Weighted cluster bounds for the infinite-U Hubbard model on the decorated triangular lattice at n = 1/2

Spin-½ electrons move on an infinite two-dimensional lattice with sites A, B, C and D in each cell, and the operators c are projected so that no site is doubly occupied. Each cell's bonds, with the far end's cell offset in brackets, are A–B, A–C, A–D, B–A(1,0), C–A(0,1), D–A(1,1). Coordination numbers are 6 for A, and 2 for B, C and D.

  H = −Σ_bonds t T_ij,

with T_ij = Σ_σ (c†_iσ c_jσ + h.c.) and n_i = n_i↑ + n_i↓. Here t = 1. There are n = 1/2 electrons per site, or 2 per cell, and e is the ground-state energy per site. How well do clusters of 2 to 10 sites bound e from below?

Bounds are rounded outwards (lower ones down, upper ones up), and a tiny safety margin can shift even round values. Unless stated otherwise, gaps and percentages come from the printed numbers.

Single bonds. First write H as a sum of two-site operators h.
  6 per cell (1 = A, 2 = B): h = −T_12. With N = 0 to 2 electrons the lowest levels are 0, −1 and 0.
The minima add, so e ≥ 6 × (−1)/4 = −1.5000.

Upper bounds come from trial states. Uncorrelated sites, filled at random, have energy 0. A Fermi sea with one fixed spin direction on each site (a net spin of 0.25 per site) gives e ≤ −0.6004. Separate strips holding 8/9 of the bonds, in matrix-product states of bond dimension 120, give e ≤ −0.6386. A gap is the distance from a lower bound to −0.6386, relative to the energy 0.6386 gained over the uncorrelated sites.

Anderson's clusters. Averaging a ground state over the lattice's symmetries keeps its energy and gives equivalent terms equal means. The equivalent sites are B ~ C ~ D. So if a cluster operator h has the same total coefficient, for each type of term, as one cell of H − μ Σ n_i, then 4e − 2μ = ⟨h⟩, which is at least the lowest level λ of h over all sectors of particle number and Sᶻ. Each bound has its own best μ, and a cluster's means refer to a mixture of the lowest states of h with the right density. The table gives the lower bound on e when each total is shared equally, and when the shares are optimized. Sites are named by position, so B10 is site B of cell (1,0).
row | sites | shape | bonds | largest sector | equal weights | optimized | gap | seconds
(a) | A00 B00 D00 | path | 2 | 6 | −1.0607 | −1.0607 | 66% | <0.1
(b) | A00 B00 A10 | path | 2 | 6 | −1.0607 | −1.0607 | 66% | <0.1
(c) | A00 B00 C00 D00 | star | 3 | 12 | −1.0001 | −1.0001 | 57% | <0.1
(d) | A00 B00 D00 A10 | path | 3 | 12 | −1.1181 | −1.0607 | 66% | <0.1
(e) | A00 B00 D00 A10 C10 | path | 4 | 30 | −1.0246 | −1.0001 | 57% | <0.1
(f) | A00 B00 D00 A10 A11 | path | 4 | 30 | −1.0246 | −1.0001 | 57% | <0.1
(g) | A00 B00 D00 A10 C10 A11 | 6-ring | 6 | 90 | −1.0001 | −1.0001 | 57% | <0.1
(h) | A00 B00 C00 D00 A01 B01 A11 | 6-ring, one dangling site | 7 | 210 | −0.9408 | −0.9168 | 44% | 0.3
(i) | D00 B01 C10 A11 B11 C11 D11 | star | 6 | 210 | −0.7289 | −0.7289 | 14% | 0.2
(j) | A00 B00 C00 D00 A01 B01 C10 A11 | 6-ring, two dangling sites | 8 | 560 | −0.9178 | −0.9010 | 41% | 0.6
(k) | A00 D00 B01 C10 A11 B11 C11 D11 | tree | 7 | 560 | −0.8164 | −0.7289 | 14% | 0.8
(l) | A00 B00 C00 D00 A01 B01 A10 C10 A11 | two 6-rings | 10 | 1680 | −0.9017 | −0.8801 | 38% | 1
(m) | A00 B00 C00 D00 A01 B01 A10 C10 A11 B11 | two 6-rings, one dangling site | 11 | 4200 | −0.8890 | −0.8545 | 34% | 6
(n) | A00 B00 D00 B01 A10 C10 A11 B11 C11 D11 | 6-ring, four dangling sites | 10 | 4200 | −0.8333 | −0.7289 | 14% | 12
With equal weights (d), (e), (f), (j), (k), (l), (m) and (n) each lose to some smaller cluster. At equal size, optimized (i) beats (h), (k) beats (j) and (n) beats (m) despite having fewer bonds.

Number the sites as listed, from 1. Row (d) has bonds 12 13 24. Its optimized weights, at μ = 0, round to
  h = −3 T_12 − 1.5 T_13 − 1.5 T_24.
With 0, 1, 2, … electrons the lowest levels are about 0.00, −3.62, −4.243, −3.62, 0.00. The proved minimum gives e ≥ −4.2427/4 ≥ −1.0607.

Row (e) has bonds 12 13 24 45. Its optimized weights, at μ = 0, round to
  h = −4(T_12 + T_24)/2 − 2(T_13 + T_45)/2.
The levels are about 0.00, −3.00, −4.000, −4.000, −3.00, 0.00. The proved minimum gives e ≥ −4.0001/4 ≥ −1.0001.

Row (k) has bonds 12 25 35 45 56 57 58. In its certificate, at μ = 0.34, h is the sum over rows of the coefficient times the average of the operators.
operators | equal share | mean at equal shares (uncertified) | optimized coefficient, rounded
T_ij, total −6:
  T_12 | 1/7 | 0.94 | 0
  T_25 | 1/7 | 0.31 | −1
  T_35, T_45, T_56, T_57, T_58 | 5/7 | 0.51 | −5
n_i on A, total −0.34:
  n_1 | 1/2 | 0.53 | 0
  n_5 | 1/2 | 0.50 | −0.34
n_i on B, C and D, total −1.02:
  n_2 | 1/6 | 0.50 | −0.17
  n_3, n_4, n_6, n_7, n_8 | 5/6 | 0.49 | −0.85
The levels are about 0.00, −2.71, −3.588, −3.596, −3.596, −3.595, −3.582, −3.556, −1.36. The proved minimum gives e ≥ [−3.5963 + 0.34 × 2]/4 ≥ −0.7291. A separate certificate, not shown, has less rounded coefficients, and its own minimum over all particle numbers gives −0.7289. Equal weights let ⟨T_12⟩ exceed ⟨T_25⟩ by 0.63, and the optimum brings both to about 0.49. Site 1 ends up unused.

Reweighting (k) gains 0.0875, or 49% of its gap at equal weights. By the unrounded bounds of separate runs, reweighting only T_ij gives 81% of that gain and only n_i gives 1%.

Result: −0.7289 ≤ e ≤ −0.6386, a gap of 14%. The lower bound comes from the separate certificate for row (k). The best mean-field energy found, −0.6004, is too high by 0.0382 to 0.1285.